A lower bound from overlapping impurity models for the anion of 2-phenylnaphthalene in the Hubbard model

The neutral parent is C₁₆H₁₂, with the SMILES c1ccc(-c2ccc3ccccc3c2)cc1. Its 16 carbons, numbered in that order, have one π orbital each, and the 18 bonds are 1–2–…–14, 15–16, 1–16, 4–15, 5–14 and 8–13. The Hamiltonian is H = −t Σ hᵢⱼ + U Σ nᵢ↑nᵢ↓, where hᵢⱼ = Σσ (c†ᵢσ cⱼσ + h.c.) hops along a bond. Here t = 1 and U = 2, so energies are in units of t.

We bound E₀, the lowest energy of this finite lattice model with 17 π electrons, by writing H as small impurity models plus free electrons.

Bounds are rounded outwards (lower ones down, upper ones up, after a tiny safety margin that can shift even round values). Gaps and their percentages come from the printed numbers.

The Hückel levels are ±2.382, ±2.104, ±1.657, ±1.334, ±1.181, ±1, ±0.811 and ±0.565, so 17 free electrons leave an open shell, with one in the orbital at 0.565. The best determinant found gives −12.535 and a matrix-product state of bond dimension 320 gives E₀ ≤ −13.496. The difference, 0.961, serves as the correlation energy.

Let P be the spin-summed density matrix of free electrons at a temperature τ. For τ = 0.5, the best of seven tried for single atoms, the chemical potential is 0.20 and the occupations, each rounded from its full value, are 1.99, 1.98, 1.95, 1.91, 1.88, 1.83, 1.77, 1.64, 0.65, 0.45, 0.34, 0.25, 0.19, 0.10, 0.04 and 0.03. In P, atom i is tied to just one other orbital, its bath fᵢ ∝ Σ Pᵢⱼcⱼ over j ≠ i. Since 2n↑n↓ = (n − 1)² + (n − 1), we take from H, for each atom, the two-orbital piece (nᵢ − 1)² − vΣσ(c†ᵢσfᵢσ + h.c.) + a(nᵢ − 1) + b(Σσ f†ᵢσfᵢσ − 1), with fᵢ normalized. What remains has no interaction, and the lowest energies of all the parts add up to a lower bound, although the fᵢ overlap. A piece's lowest energy is taken over all electron numbers. Below, fᵢ is row i of 100P, rounded and without its smallest entries, for the first of the equivalent atoms; v, a and b are tuned; and the slack is the piece's mean in the symmetry-averaged trial state less its bound.

atoms | fᵢ ∝ | v | a | b | energy ≥ | slack
1 | 57c₂ + 57c₁₆ − 16c₄ − 3c₃ + 3c₆ + 3c₁₄ − 3c₁₅ | 0.44 | −0.48 | −0.33 | −0.5168 | 0.064
2, 16 | 58c₃ + 57c₁ − 17c₁₅ − 5c₅ | 0.64 | −0.41 | −0.31 | −0.8759 | 0.040
3, 15 | 58c₂ + 52c₄ − 17c₁₆ − 7c₆ − 7c₁₄ − 3c₁ | 0.46 | −0.47 | −0.35 | −0.5496 | 0.057
4 | 52c₃ + 52c₁₅ + 43c₅ − 16c₁ − 6c₇ − 4c₁₃ − 3c₁₄ | 0.53 | −0.61 | −0.41 | −0.6789 | 0.069
5 | 52c₁₄ + 51c₆ + 43c₄ − 13c₈ − 6c₁₂ − 5c₂ − 5c₁₆ + 4c₁₀ − 3c₇ | 0.54 | −0.64 | −0.43 | −0.7041 | 0.069
6 | 59c₇ + 51c₅ − 14c₁₃ − 7c₃ − 7c₉ − 7c₁₅ + 4c₁₁ + 3c₁ | 0.47 | −0.51 | −0.3 | −0.5723 | 0.055
7 | 59c₆ + 50c₈ − 15c₁₄ − 7c₁₀ − 6c₄ − 4c₉ − 3c₅ − 3c₁₂ | 0.47 | −0.55 | −0.36 | −0.5755 | 0.066
8 | 51c₉ + 50c₇ + 46c₁₃ − 14c₁₁ − 13c₅ | 0.54 | −0.52 | −0.42 | −0.6919 | 0.061
9 | 58c₁₀ + 51c₈ − 16c₁₂ − 7c₆ − 4c₇ − 3c₁₁ − 3c₁₄ | 0.42 | −0.51 | −0.31 | −0.4901 | 0.080
10 | 58c₉ + 56c₁₁ − 14c₁₃ − 7c₇ + 4c₅ − 3c₁₂ | 0.47 | −0.5 | −0.36 | −0.5681 | 0.059
11 | 58c₁₂ + 56c₁₀ − 14c₈ − 7c₁₄ + 4c₆ − 3c₉ | 0.55 | −0.44 | −0.3 | −0.7117 | 0.054
12 | 58c₁₁ + 51c₁₃ − 16c₉ − 6c₅ − 4c₁₄ − 3c₇ − 3c₁₀ | 0.41 | −0.54 | −0.29 | −0.4708 | 0.076
13 | 52c₁₄ + 51c₁₂ + 46c₈ − 14c₆ − 14c₁₀ − 4c₄ | 0.67 | −0.46 | −0.31 | −0.9341 | 0.050
14 | 52c₅ + 52c₁₃ − 15c₇ − 7c₃ − 7c₁₁ − 7c₁₅ − 4c₁₂ + 3c₁ − 3c₄ − 3c₉ | 0.38 | −0.54 | −0.25 | −0.4234 | 0.084

The 16 pieces add up to at least −10.1887. H's one-body matrix less theirs has eigenvalues e = −0.247, 0.072, 0.381, 0.534, 0.682, 0.711, 0.713, 0.714, 0.716, 0.725, 0.734, 0.986, 1.197, 1.440, 1.885 and 2.207, and the remainder is Σ e(n − 1) over those orbitals, plus (U/2)(17 − 16) = 1. With 17 electrons Σ e(n − 1) is at least −5.614, so E₀ ≥ 1 − 5.614 − 10.1887 = −14.8027. The 16 pieces' slacks add up to 0.981, which is 75% of the 1.3067 between this and the upper bound.

With P unrounded, τ sets how far the baths reach. A piece can also be a bond with its baths (orthogonalized to it and each other), any one-body terms and tuned shares of U. Each bound is found and verified in about 0.3 s for atoms and 1.3 s for bonds, and gaps are shares of the correlation energy.

τ | neighbours' share of Σ Pᵢⱼ², i ≠ j | E₀ ≥ from 16 atoms | gap | E₀ ≥ from 18 bonds | gap
0.1 | 89% | −15.011 | 158% | −14.259 | 79%
0.2 | 90% | −14.973 | 154% | −14.219 | 75%
0.3 | 91% | −14.927 | 149% | −14.182 | 71%
0.5 | 95% | −14.804 | 136% | −14.130 | 66%
0.7 | 97% | −14.830 | 139% | −14.163 | 69%
1 | 99% | −14.998 | 156% | −14.250 | 78%
2 | 99.9% | −15.301 | 188% | −14.389 | 93%

Without baths, the bounds and gaps are −19.505 (625%) for atoms, −17.880 (456%) for bonds, −15.764 (236%) for triples and −14.747 (130%) for connected sets of four. At best, −14.130 ≤ E₀ ≤ −13.496. At other U, the best of those temperatures give:

U | best determinant | E₀ ≤ | τ | E₀ ≥ from atoms | gap | τ | E₀ ≥ from bonds | gap
0.5 | −19.255 | −19.316 | 0.3 | −19.557 | 395% | 0.3 | −19.436 | 197%
1 | −17.010 | −17.251 | 0.3 | −17.776 | 218% | 0.3 | −17.513 | 109%
4 | −5.206 | −7.449 | 1 | −10.112 | 119% | 1 | −8.674 | 55%
8 | 2.550 | 0.476 | 2 | −3.335 | 184% | 2 | −1.452 | 93%